Temple and Lehmann bounds for a Coulomb-plus-two-thirds-power potential for bottom–charm mesons in the p wave

In the continuum in three dimensions, H = −0.4∇² + V(r), in GeV and GeV⁻¹, for a reduced mass of 1.25, with V(r) = −0.4/r + 0.4r^(2/3). Bound the lowest level E with ℓ = 1, using N-term polynomials in r times r² e^(−0.9r) or in r² times r² e^(−0.175r²) as reduced radial functions. Errors are relative to the kinetic energy.

Bounds are rounded outwards (lower ones down, upper ones up), and Temple's parameter ρ is rounded down. Errors and the gap come from the printed numbers.

Temple's bound, E ≥ ⟨H⟩ − σ²/(ρ − ⟨H⟩) with σ² = ⟨H²⟩ − ⟨H⟩², follows from (H − E)(H − ρ) ≥ 0. It needs a ρ above ⟨H⟩ and no higher than the rest of this sector's spectrum. Interval arithmetic shows V + 0.8/r² ≥ 1.6211 + 0.018514944/sinh²(0.21r) − 1.3154589 sech²(0.21r). That Pöschl–Teller potential, a constant plus 0.4[α²s(s − 1)/sinh²(αr) − α²b(b + 1) sech²(αr)] with α = 0.21, s = 1.64 and b = 8.15, adds 0.4[−α²(b − s − 2n)²] to that constant for n nodes. It therefore has its second level at 1.6211 + 0.4[−(0.21·4.51)²] ≈ 1.2623, so take ρ = 1.26. For reference, node counting gives 0.90015225 < E < 0.90015226, with a kinetic energy near 0.338. The tables give the N-term Ritz upper bound, that state's variance and Temple bound, and Lehmann's lower bound. Brackets give errors from the middle of the node count's interval.

For u = r² e^(−0.9r), Hu/u = 1.04/r − 0.324 + 0.4r^(2/3). ⟨1/r⟩ = 9/20 = 0.45 and ⟨r^(2/3)⟩ ≈ 1.933161, so ⟨H⟩ ≈ 0.9172644. The square is 1.0816/r² − 0.67392/r + 0.832/r^(1/3) + 0.104976 − 0.2592r^(2/3) + 0.16r^(4/3), so ⟨H²⟩ ≈ 0.292032 − 0.303264 + 0.620379 + 0.104976 − 0.501075 + 0.651631 ≈ 0.864679 and σ² ≈ 0.023305. Temple subtracts 0.023305/0.34274 ≈ 0.06800.
With u normalized and ru added, the matrices of 1, H and H² are S ≈ [[1, 2.77778], [2.77778, 9.25926]], H ≈ [[0.917264, 2.57435], [2.57435, 9.305]] and G ≈ [[0.864679, 2.39532], [2.39532, 9.68817]]. From the unrounded entries, Ritz's equation is λ² − 2.26557λ + 1.23630 ≈ 0. Lehmann's bound, the best Temple bound in the span, is the root below ρ of det(G − ρH − λ(H − ρS)), here λ² − 3.90907λ + 2.68030 ≈ 0.
N | Ritz | its σ² | its Temple bound | Lehmann
1 | 0.918 (5.3%) | 0.0233 | 0.849 (15%) | 0.849 (15%)
2 | 0.9163 (4.8%) | 0.0284 | 0.833 (20%) | 0.886 (4.2%)
3 | 0.90372 (1.1%) | 0.00429 | 0.8916 (2.5%) | 0.8988 (0.40%)
4 | 0.90038 (0.067%) | 0.000802 | 0.8981 (0.61%) | 0.89936 (0.23%)
6 | 0.900223 (0.021%) | 0.000232 | 0.89957 (0.17%) | 0.89997 (0.054%)
8 | 0.9001538 (0.00046%) | 0.00001543 | 0.900110 (0.013%) | 0.900137 (0.0045%)
At N = 8 (0.2 s), the Ritz state's innermost 1% of probability carries 81% of σ², and its outermost 1% carries 3%. The node count's ρ = 1.28 would take Lehmann's bound to 0.9001493 (0.00087%).

For u = r² e^(−0.175r²), Hu/u = −0.4/r + 0.7 + 0.4r^(2/3) − 0.049r². ⟨1/r⟩ = 2√35/(15√π) ≈ 0.445039, ⟨r^(2/3)⟩ ≈ 1.84083 and ⟨r²⟩ = 50/7 ≈ 7.14286, so ⟨H⟩ ≈ 0.908316. The square is 0.16/r² − 0.56/r − 0.32/r^(1/3) + 0.49 + 0.56r^(2/3) + 0.0392r + 0.16r^(4/3) − 0.0686r² − 0.0392r^(8/3) + 0.002401r⁴, so ⟨H²⟩ ≈ 0.037333 − 0.249222 − 0.240605 + 0.490000 + 1.030864 + 0.099689 + 0.568321 − 0.490000 − 0.584156 + 0.171500 ≈ 0.833724 and σ² ≈ 0.008686. Temple subtracts 0.008686/0.3517 ≈ 0.02470.
Adding r²u gives S ≈ [[1, 7.14286], [7.14286, 71.4286]], H ≈ [[0.908316, 6.44355], [6.44355, 72.9942]] and G ≈ [[0.833724, 5.85558], [5.85558, 78.1404]]. From the unrounded entries, Ritz's equation is λ² − 2.24534λ + 1.21434 ≈ 0. Lehmann's is λ² − 2.56464λ + 1.48541 ≈ 0.
N | Ritz | its σ² | its Temple bound | Lehmann
1 | 0.9084 (2.4%) | 0.00869 | 0.883 (5.1%) | 0.883 (5.1%)
2 | 0.9081 (2.4%) | 0.00860 | 0.883 (5.1%) | 0.883 (5.1%)
3 | 0.9014 (0.37%) | 0.00313 | 0.8926 (2.2%) | 0.8945 (1.7%)
4 | 0.90118 (0.30%) | 0.00276 | 0.8934 (2.0%) | 0.8945 (1.7%)
6 | 0.90048 (0.097%) | 0.00145 | 0.8964 (1.1%) | 0.8971 (0.90%)
8 | 0.90031 (0.047%) | 0.000928 | 0.8977 (0.73%) | 0.8980 (0.64%)
At N = 8 (0.2 s), the Ritz state's innermost 1% of probability carries 70% of σ², and its outermost 1% carries 3%.

With ρ = 1.26, the tables give at best 0.900137 ≤ E ≤ 0.9001538, a gap of 0.0050%.